Proving Temple's hypothesis for ¹A₁, ³B₁ and ¹B₁ in Li₂H₂⁶⁺ (regular tetrahedron, R = 1.25 bohr)

Two electrons move in the continuum around fixed nuclei: Li(1), Li(2), H(1) and H(2) form a regular tetrahedron of edge R, where R = 1.25. In atomic units Ĥ = h₁ + h₂ + 1/r₁₂, with h = −∇²/2 − 3/r_Li(1) − 3/r_Li(2) − 1/r_H(1) − 1/r_H(2). Energies omit the nuclear repulsion, 1/1.25 + 4·3/1.25 + 9/1.25 = 17.6. The point group is C2v, with Li(1) at (0.63, 0, 0.22), Li(2) at (−0.63, 0, 0.22), H(1) at (0, −0.63, −0.66) and H(2) at (0, 0.63, −0.66). In each of the sectors ¹A₁ (totally symmetric), ³B₁ (transforming like x) and ¹B₁, the levels are E₀ ≤ E₁ ≤ …, with each multiplet counted once. How much repulsion must a bound on E₁ keep for Temple's inequality to bound E₀?

Bounds are rounded outwards (lower ones and ρ down, upper ones up). Gaps and widths come from the printed numbers, and the gaps are rounded up.

For a normalized ψ of K symmetrized correlated Gaussians, λ = ⟨Ĥ⟩ is an upper bound and r = (Ĥ − λ)ψ is the residual. If λ < ρ ≤ E₁, then (Ĥ − E₀)(Ĥ − ρ) ≥ 0, which gives Temple's E₀ ≥ λ − ‖r‖²/(ρ − λ). Even with half its kinetic energy, h is certified to stay above −14.4. So with T the electrons' kinetic energy and any s > 0, Ĥ + c ≥ (T + s)/2 for c = 28.8 + s/2. Dividing the product by Ĥ + c discounts the residual's short wavelengths, and gives the weighted bound E₀ ≥ λ − μ(ρ + c)/(ρ − λ) for a certified μ ≥ 2⟨r|(T + s)⁻¹|r⟩. Both norms are rounded up far enough to cover the rounding of λ.

The states of h below −1.51 are counted by the eigenvalues above 1 of its Birman–Schwinger kernel. Expanding that in 2024 Sturmians, with a bound on the rest, shows that eigenvalue number 30 is at most 0.97, so there are only 29: 12×a₁ + 7×b₁ + 7×b₂ + 3×a₂. Gaussian orbitals |i⟩ approximate those, and 4×a₁ + 3×b₁ + b₂ + a₂ more, marked °, allow for correlation. Bounds on their residuals prove h ≥ Σ eᵢ|i⟩⟨i| − 1.51(1 − P), where P projects on all 38. These are the main ones used below, with their radius about the centre of charge, their mean inverse distance from each kind of centre (which shows where they sit) and their e:

orbital | √⟨r²⟩ | ⟨1/r_Li(1)⟩ | ⟨1/r_H(1)⟩ | e
1a₁ | 0.756 | 1.86 | 0.89 | −9.103
1b₁ | 0.861 | 2.05 | 0.80 | −7.870
2a₁ | 1.08 | 0.98 | 1.26 | −5.409
3a₁ | 1.3 | 1.07 | 0.69 | −3.945
2b₁ | 1.5 | 0.82 | 0.77 | −3.536
3b₁ | 1.9 | 0.76 | 0.51 | −3.148
6a₁ | 2.2 | 0.56 | 0.60 | −2.682
7b₁ | 3.4 | 0.43 | 0.33 | −1.794
12a₁ | 3.8 | 0.35 | 0.37 | −1.613
10b₁° | 2.0 | 1.51 | 0.62 | −0.508

Without repulsion a configuration has its bare energy, the sum of its e. A state with an electron outside P is only known to lie above −9.103 − 1.51 = −10.613, a ceiling on every bound from these orbitals. Bazley's projection restores part of the repulsion: by Cauchy–Schwarz, 1/r₁₂ is at least the operator that is (Q r₁₂ Q)⁻¹ on a set Q of configurations and 0 elsewhere, so that replacement lowers every level. A bound is set either by an eigenvalue of the matrix inside Q or by something left outside. Q starts from the lowest two configurations. Each later step adds the lowest one outside if that holds the bound down, and otherwise the one that gains most at that step. The first few give a certificate: with their bare energies D on a diagonal and a rounded matrix M ≥ Q r₁₂ Q, completing squares in D + M⁻¹ − x leaves as many negative ones as there are eigenvalues below x. That is done with the exact M⁻¹ and shown rounded, without terms under 0.0005, and rounding M and x can leave it a little below the table's row for the same configurations. The conclusions use each table's last row, and not these short certificates. Each table also shows how far below λ the two bounds on E₀ fall with that ρ, rounded up.

¹A₁ has 16·17/2 (a₁⊗a₁) + 10·11/2 (b₁⊗b₁) + 8·9/2 (b₂⊗b₂) + 4·5/2 (a₂⊗a₂) = 237 configurations. With K = 128 (44 s), λ = −16.928965, ‖r‖² = 0.586, s = 5, c = 31.3 and μ = 1.76×10⁻⁵.

added to Q | its bare energy | ρ set by | ρ | ρ − λ | Temple gap | weighted gap
nothing |  | (1b₁)² | −15.740 | 1.188965 | 0.493 | 0.000231
(1a₁)² | −9.103 − 9.103 = −18.206 | (1b₁)² | −15.740 | 1.188965 | 0.493 | 0.000231
(1b₁)² | −7.870 − 7.870 = −15.740 | Q's matrix | −14.648 | 2.280965 | 0.257 | 0.000129
1a₁ 3a₁ | −9.103 − 3.945 = −13.048 | Q's matrix | −14.623 | 2.305965 | 0.255 | 0.000128
1b₁ 3b₁ | −7.870 − 3.148 = −11.018 | Q's matrix | −14.606 | 2.322965 | 0.253 | 0.000127
1b₁ 10b₁° | −7.870 − 0.508 = −8.378 | Q's matrix | −14.593 | 2.335965 | 0.251 | 0.000126
1b₁ 7b₁ | −7.870 − 1.794 = −9.664 | Q's matrix | −14.581 | 2.347965 | 0.250 | 0.000126
all 237 |  | Q's matrix | −14.463 | 2.465965 | 0.238 | 0.000121

Dropping the repulsion already gives ρ > λ. For the first three, with x = −14.625:

rows of M | rows of M⁻¹, to four decimals | diagonal of D + M⁻¹ − x
0.950  −0.304  0.027 | 1.1608  0.3409  0.0316 | −2.4202
−0.304  1.055  −0.214 | 0.3409  1.0803  0.1687 | −0.0347
0.027  −0.214  1.316 | 0.0316  0.1687  0.7867 | 2.3637

The quadratic form is about −2.420(v₁ − 0.141v₂ − 0.013v₃)² + 2.364(v₃ + 0.073v₂)² + 0.0007v₂². Outside Q nothing is below 1a₁ 2a₁ at −14.512, so E₁ ≥ −14.625, against the table's −14.623.

³B₁ has 16·10 (a₁⊗b₁) + 8·4 (b₂⊗a₂) = 192 configurations. With K = 128 (40 s), λ = −16.1308831, ‖r‖² = 0.487, s = 5, c = 31.3 and μ = 1.02×10⁻⁵.

added to Q | its bare energy | ρ set by | ρ | ρ − λ | Temple gap | weighted gap
nothing |  | 1b₁ 2a₁ | −13.279 | 2.8518831 | 0.171 | 0.0000645
1a₁ 1b₁ | −9.103 − 7.870 = −16.973 | 1b₁ 2a₁ | −13.279 | 2.8518831 | 0.171 | 0.0000645
1b₁ 2a₁ | −7.870 − 5.409 = −13.279 | 1a₁ 2b₁ | −12.639 | 3.4918831 | 0.140 | 0.0000546
1a₁ 2b₁ | −9.103 − 3.536 = −12.639 | Q's matrix | −12.548 | 3.5828831 | 0.136 | 0.0000534
1b₁ 6a₁ | −7.870 − 2.682 = −10.552 | Q's matrix | −12.536 | 3.5948831 | 0.136 | 0.0000533
2a₁ 3b₁ | −5.409 − 3.148 = −8.557 | Q's matrix | −12.530 | 3.6008831 | 0.136 | 0.0000532
3a₁ 2b₁ | −3.945 − 3.536 = −7.481 | Q's matrix | −12.526 | 3.6048831 | 0.136 | 0.0000532
all 192 |  | Q's matrix | −12.490 | 3.6408831 | 0.134 | 0.0000527

Dropping the repulsion already gives ρ > λ. For the first three, with x = −12.549:

rows of M | rows of M⁻¹, to four decimals | diagonal of D + M⁻¹ − x
1.315  −0.019  −0.088 | 0.7634  0.0142  0.0416 | −3.6606
−0.019  1.367  −0.117 | 0.0142  0.7362  0.0528 | 0.0062
−0.088  −0.117  1.654 | 0.0416  0.0528  0.6105 | 0.5205

The quadratic form is about −3.661(v₁ − 0.004v₂ − 0.011v₃)² + 0.521(v₃ + 0.102v₂)² + 0.0009v₂². Outside Q nothing is below 1a₁ 3b₁ at −12.251, so E₁ ≥ −12.549, against the table's −12.548.

¹B₁ has 16·10 (a₁⊗b₁) + 8·4 (b₂⊗a₂) = 192 configurations. With K = 128 (39 s), λ = −15.180810, ‖r‖² = 0.860, s = 5, c = 31.3 and μ = 2.59×10⁻⁵.

added to Q | its bare energy | ρ set by | ρ | ρ − λ | Temple gap | weighted gap
nothing |  | 1b₁ 2a₁ | −13.279 | 1.901810 | 0.453 | 0.000246
1a₁ 1b₁ | −9.103 − 7.870 = −16.973 | 1b₁ 2a₁ | −13.279 | 1.901810 | 0.453 | 0.000246
1b₁ 2a₁ | −7.870 − 5.409 = −13.279 | 1a₁ 2b₁ | −12.639 | 2.541810 | 0.339 | 0.000191
1a₁ 2b₁ | −9.103 − 3.536 = −12.639 | Q's matrix | −12.512 | 2.668810 | 0.323 | 0.000183
1b₁ 6a₁ | −7.870 − 2.682 = −10.552 | Q's matrix | −12.499 | 2.681810 | 0.321 | 0.000182
2a₁ 3b₁ | −5.409 − 3.148 = −8.557 | Q's matrix | −12.495 | 2.685810 | 0.321 | 0.000182
1b₁ 12a₁ | −7.870 − 1.613 = −9.483 | Q's matrix | −12.491 | 2.689810 | 0.320 | 0.000182
all 192 |  | Q's matrix | −12.447 | 2.733810 | 0.315 | 0.000179

Dropping the repulsion already gives ρ > λ. For the first three, with x = −12.513:

rows of M | rows of M⁻¹, to four decimals | diagonal of D + M⁻¹ − x
0.706  −0.115  −0.092 | 1.4529  0.1431  0.1009 | −3.0071
−0.115  1.322  −0.219 | 0.1431  0.7877  0.1136 | 0.0217
−0.092  −0.219  1.635 | 0.1009  0.1136  0.6325 | 0.5065

The quadratic form is about −3.007(v₁ − 0.048v₂ − 0.034v₃)² + 0.510(v₃ + 0.232v₂)² + 0.0010v₂². Outside Q nothing is below 1a₁ 3b₁ at −12.251, so E₁ ≥ −12.513, against the table's −12.512.

Below, E₀ is enclosed by λ and the smallest gap. Separate Ritz calculations bound E₁ from above. The width of E₀'s enclosure is given relative to the ionization energy (the ion's ground energy, from a separate trial function, less this level's upper bound: −9.098 + 16.928 = 7.830 for ¹A₁, −9.098 + 16.130 = 7.032 for ³B₁, −9.098 + 15.180 = 6.082 for ¹B₁).

sector | leading configurations of E₀ → E₁ (uncertified) | E₀ | width | E₁ | E₁ − E₀
¹A₁ | (1a₁)² (95%) → (1b₁)² (90%) | [−16.929086, −16.928965] | 0.0015% | [−14.463, −14.346] | [2.465, 2.584]
³B₁ | 1a₁ 1b₁ (over 99%) → 1b₁ 2a₁ (97%) | [−16.1309358, −16.1308831] | 0.00075% | [−12.49, −12.463] | [3.640, 3.668]
¹B₁ | 1a₁ 1b₁ (97%) → 1b₁ 2a₁ (86%) | [−15.180989, −15.180810] | 0.0029% | [−12.447, −12.408] | [2.733, 2.773]

The second Ritz value of ψ's Gaussians, −12.398 in ³B₁ and −12.211 in ¹B₁, is above E₁ and would be a false ρ. The lowest triplet is ³B₁, as the same methods give ³A₁ ≥ −13.706, ³B₂ ≥ −13.324 and ³A₂ ≥ −12.104.